Second-order bounds on the C–F midpoint density in difluorocarbene

Difluorocarbene, CF₂, lies in the yz plane, with z pointing from C along the bisector of its two equal bonds. It has C–F = 1.30 Å and ∠FCF = 105°. Ĥ is the Coulomb Hamiltonian of 16 electrons (8 more are frozen) in 11 orbitals: 2b₂² 4a₁² 3b₂² 5a₁² 1b₁² 1a₂² 4b₂² 6a₁² of Hartree–Fock (RHF) in cc-pVDZ, and the 3 virtual combinations closest to the STO-3G space. Its rounded integrals define a finite-basis problem, not the continuum one. Energies are in Eh, with totals counted from E(RHF) = −236.673 Eh. The Fock levels are 2b₂ −1.669 (88% on F), 4a₁ −0.961 (76% on F), 3b₂ −0.823 (82% on F), 5a₁ −0.795 (85% on F), 1b₁ −0.774 (84% on F), 1a₂ −0.693 (100% on F), 4b₂ −0.679 (100% on F), 6a₁ −0.472 (77% on C), 2b₁ 0.153 (84% on C), 5b₂ 0.521 (71% on C) and 7a₁ 0.574 (64% on C). Percentages are uncertified weights of orbitals on sets of like atoms and, below, of vectors in excitations i → a of the RHF determinant (only the largest are listed).

ψ is the lowest of 2351 ¹A₁ states (in C₂v), and A is the C–F midpoint density, the density of all electrons halfway between those nuclei, averaged over the 2 such bonds (in a₀⁻³). Operators are projected on these states. Enclose ⟨A⟩ in ψ with a width quadratic in the error of the trial states φ: configuration interaction truncated by excitation rank. A sharp floor under the second level may be used. Bounds are rounded outwards. Widths are taken from the printed bounds; other table entries, intermediate steps and diagnostics use unrounded values.

As exceptions, shares of the width and ratios quoted in the text come from the printed numbers. The bound s on the sine of φ's angle to ψ is rounded up.

The one-electron matrix of A has the rounded eigenvalues 0 (×9), 0.059, 0.1004, and the frozen electrons add 0.0857. Filling the unrounded ones from either end with 8 pairs gives A₋ = 0.085 ≤ A ≤ A₊ = 0.405. The second ¹A₁ level (85% 6a₁² → 2b₁²), rounded down, is β = 0.376. A verified Cholesky factorization of Ĥ − β plus a rank-one term proves that only ψ lies below it (this step needs the whole matrix, and is not timed below). Let E and a be the means in φ, r = (Ĥ − E)φ, σ = ‖r‖ and f = (A − a)φ. By Temple and Eckart, the sine of φ's angle to ψ is at most s = σ/√(σ² + (β − E)²).

For x ⊥ φ, subtracting [Ĥ, |x⟩⟨φ| − |φ⟩⟨x|] from A leaves ⟨A⟩ unchanged since ψ is an eigenstate (the hypervirial theorem). In φ, the mean becomes a′ = a − 2⟨r, x⟩ and the spread ρ = ‖f − Kx‖, where K is Ĥ − E projected off φ. Splitting ψ along and across φ then puts ⟨A⟩ between a′ ∓ 2sρ + s²(A∓ − a′ ∓ 2σ‖x‖), and solving Kx ≈ f removes the term linear in s.

CISDTQ has E = −0.0829 and σ = 0.02088, so s = 0.02088/√(0.02088² + 0.4589²) ≈ 0.0455. It has a = 0.378329, ‖f‖ = 0.04234 and ⟨r, f⟩ = 6.75×10⁻⁶. On f, K has mean 1.5069 and root mean square 1.6355, so the best multiple is x = (1.5069/1.6355²) f = 0.563 f, with ρ = 0.04234×√(1 − (1.5069/1.6355)²) ≈ 0.0165. With x minimizing ρ among m vectors f, Kf, …:
m | ms | ρ | ‖x‖ | a′ | 2sρ | lower | upper
0 | – | 0.0423 | 0 | 0.378329 | 0.00385 | 0.3738 | 0.3823
1 | 14 | 0.0165 | 0.0239 | 0.378321 | 0.00150 | 0.3762 | 0.3799
2 | 27 | 0.00933 | 0.0305 | 0.378297 | 0.000848 | 0.3768 | 0.3793
4 | 46 | 0.00446 | 0.0355 | 0.378317 | 0.000406 | 0.3773 | 0.3788
8 | 69 | 0.00110 | 0.0385 | 0.378312 | 9.98×10⁻⁵ | 0.37760 | 0.37848
16 | 110 | 2.68×10⁻⁵ | 0.0389 | 0.378311 | 2.43×10⁻⁶ | 0.37769 | 0.37838

At m = 16 the bounds are 0.378311 − 2.43×10⁻⁶ − 0.00207×(0.2933 + 0.0016) and 0.378311 + 2.43×10⁻⁶ + 0.00207×(0.0267 + 0.0016). The two terms in ρ are then 0.70% of the width, against 91% at m = 0. The last x is 29% 3b₂ → 5b₂, 21% 4a₁ → 7a₁ and 14% 1b₁ → 2b₁, and its largest contributions to a′ − a are −1.5×10⁻⁶ (4a₁ 3b₂² 1b₁ 6a₁ → 2b₁ 5b₂² 7a₁²), −1.5×10⁻⁶ (4a₁ 3b₂² 1b₁² → 2b₁² 5b₂² 7a₁) and −1.4×10⁻⁶ (4a₁² 3b₂² 1b₁ → 2b₁ 5b₂² 7a₁²).

Diagonalization gives 0.378309, from which these errors are counted. Each row uses the first m within 15% of its best width (before clipping to A's range), and the last column divides its width by 0.00265, the distance from RHF's 0.38096 to the uncertified true 0.37831 (A₋ or A₊ marks a bound no better than that):
φ | dimension | σ | s | error of a | of the last a′ | width at m = 0 | m used | lower | upper | relative width
RHF | 1 | 0.387 | 0.718 | 0.0027 | 0.0030 | 0.24 | 2 | 0.20 | A₊ | 77
CISD | 94 | 0.137 | 0.289 | 0.00086 | 0.00019 | 0.075 | 8 | 0.352 | 0.383 | 12
CISDT | 445 | 0.0772 | 0.167 | 0.00011 | 7.0×10⁻⁵ | 0.038 | 8 | 0.3697 | 0.3796 | 3.7
CISDTQ | 1269 | 0.0209 | 0.0455 | 2.0×10⁻⁵ | 2.7×10⁻⁶ | 0.0085 | 16 | 0.37769 | 0.37838 | 0.26
CISDTQ5 | 2031 | 0.00492 | 0.0108 | 3.7×10⁻⁷ | 1.7×10⁻⁷ | 0.0020 | 16 | 0.378274 | 0.378313 | 0.015

From CISD to CISDTQ5, s falls 27-fold, the plain width 38-fold and the corrected one 790-fold. The RHF value, 0.3809635, is first excluded by CISDT, and CISDTQ5 proves that correlation in this space lowers ⟨A⟩ by 0.002650 to 0.002690 a₀⁻³. Of the uncertified shift, −0.00265, changes of occupation (chiefly 1b₁ −0.018, 6a₁ −0.044, 2b₁ +0.060, 5b₂ +0.029 and 7a₁ +0.027) supply −0.00159. The other −0.00106 is off-diagonal, A_pq times the density matrix, with its largest terms from 6a₁–7a₁ (2×0.00685×(−0.0454) ≈ −0.00062), 4a₁–7a₁ (2×0.0168×0.0174 ≈ 0.00058) and 2b₂–3b₂ (2×0.0420×(−0.00689) ≈ −0.00058).

Changing C–F from 1.30 Å, with new orbitals, CISDTQ5 gives:
C–F | RHF | range | s | m | ρ | a′ | lower | upper
1.10 Å | 0.656 | [0.183, 0.67] | 0.0048 | 16 | 8.1×10⁻⁶ | 0.653613 | 0.653602 | 0.653614
1.50 Å | 0.2282 | [0.038, 0.256] | 0.027 | 16 | 6.5×10⁻⁵ | 0.22564 | 0.22550 | 0.22567
1.80 Å | 0.115 | [0.011, 0.138] | 0.11 | 16 | 0.00028 | 0.1128 | 0.1116 | 0.1132
2.10 Å | 0.0644 | [0.0038, 0.0775] | 0.30 | 16 | 0.00052 | 0.0618 | 0.0561 | 0.0638

So ⟨A⟩ falls at each step from 1.10 Å to 2.10 Å.